The spin of six strongly repelling electrons on a seven-site cluster with 16 bonds

The seven sites have one orbital each, and the 16 bonds are 1–2–…–7, 1–4, 1–5, 1–7, 2–4, 2–5, 2–7, 3–5, 3–7, 4–7 and 5–7. The Hamiltonian is H = −t Σ hᵢⱼ + U Σ nᵢ↑nᵢ↓, where hᵢⱼ = Σσ (c†ᵢσ cⱼσ + h.c.) hops along a bond. Here t = 1, so energies are in units of t.

This finite Hubbard model holds six electrons, and E(S) is its lowest energy with total spin S. Which spin does the ground state have at large U, and from which U on can that be proved?

Each U that suffices for the proof is rounded up, as are bounds marked ≤. Ratios come from the printed numbers.

The one-electron levels are −4.85952, −0.57414, 0, 1 (twice), 1.43366 and 2. The fully polarized state fills the lowest six, for an energy of −2.0000 at any U. There is one hole, and the product of the matrix elements −t is negative around the loop through sites 1, 2 and 4, so Nagaoka's sign condition fails. Let T be the hopping, P project on states with no doubly occupied site, and Q = 1 − P. At U = ∞ only PTP is left.

S | multiplets in P | in Q | lowest of T | lowest of PTP
0 | 35 | 455 | −10.8673 | −2.70517
1 | 63 | 525 | −9.8673 | −2.69625
2 | 35 | 105 | −8.2932 | −2.63558
3 | 7 | 0 | −2.0000 | −2.00000

The singlet wins at U = ∞, and since that state feels no repulsion, its energy E* ≈ −2.70517 is an upper bound at every U. For another spin, let γ be the height of PTP above E*, and κ the depth of T below E*, so that Q(H − E*)Q ≥ U − κ. With B = QTP, the Schur complement shows that this spin lies above E* once U > κ + ‖B(PTP − E*)⁻¹B†‖, and more crudely once U > κ + ‖B‖²/γ. For S = 1 the crude value is about 7.1621 + 26.18/0.00892. Keeping all of QHQ gives the exact U at which the spin passes E*. Each value is rounded up and verified (0.2 s in all), and covers every larger U. S = 3 has no states in Q, and stays above E*.

S | κ | γ | ‖B‖² | U that suffices: crude | with the resolvent | with all of QHQ
1 | 7.1621 | 0.00892 | 26.18 | 2943 | 2630 | 2621
2 | 5.5880 | 0.06959 | 20.00 | 293 | 256 | 250

So the ground state is a singlet for every U ≥ 2621. The crude test asks for 1.12 times that, and the resolvent for 1.00 times. The singlet's own energy is lower at finite U, and an upper bound found at one U holds for all smaller U. Using it in place of E* extends the proof a step at a time.

from U | E(0) ≤ | first other spin to reach it | proved down to U
2621 | −2.7157 | 1 | 1203
1203 | −2.7282 | 1 | 732
732 | −2.7430 | 1 | 501
501 | −2.7605 | 1 | 364
364 | −2.7812 | 1 | 276
276 | −2.8054 | 1 | 215
215 | −2.8337 | 1 | 171
171 | −2.8665 | 1 | 138

Together these prove S = 0 for all U ≥ 138, where we stop. Uncertified values of E(S) − E*, for the spins that depend on U, are:

U | S = 0 | S = 1 | S = 2
10 | −2.270 | −2.056 | −1.600
20 | −1.276 | −1.117 | −0.790
50 | −0.541 | −0.456 | −0.276
100 | −0.274 | −0.225 | −0.104
200 | −0.138 | −0.108 | −0.017
500 | −0.055 | −0.038 | 0.035
1000 | −0.028 | −0.014 | 0.052

Other electron numbers N < 7 go the same way.

N | E* | other S | κ | γ | ‖B‖² | U with the resolvent | with all of QHQ
2 | −7.8822 (S = 0) | 1 | −2.4485 | 2.4485 | 0.00 | 0 | 0
3 | −7.9377 (S = 1/2) | 3/2 | −2.5040 | 2.5040 | 0.00 | 0 | 0
4 | −6.9504 (S = 1) | 0 | 3.9169 | 0.0417 | 25.76 | 552 | 544
4 | the same | 2 | −2.5167 | 2.5167 | 0.00 | 0 | 0
5 | −4.9969 (S = 1/2) | 3/2 | 4.2963 | 0.1213 | 22.28 | 186 | 179
5 | the same | 5/2 | −1.5632 | 1.5632 | 0.00 | 0 | 0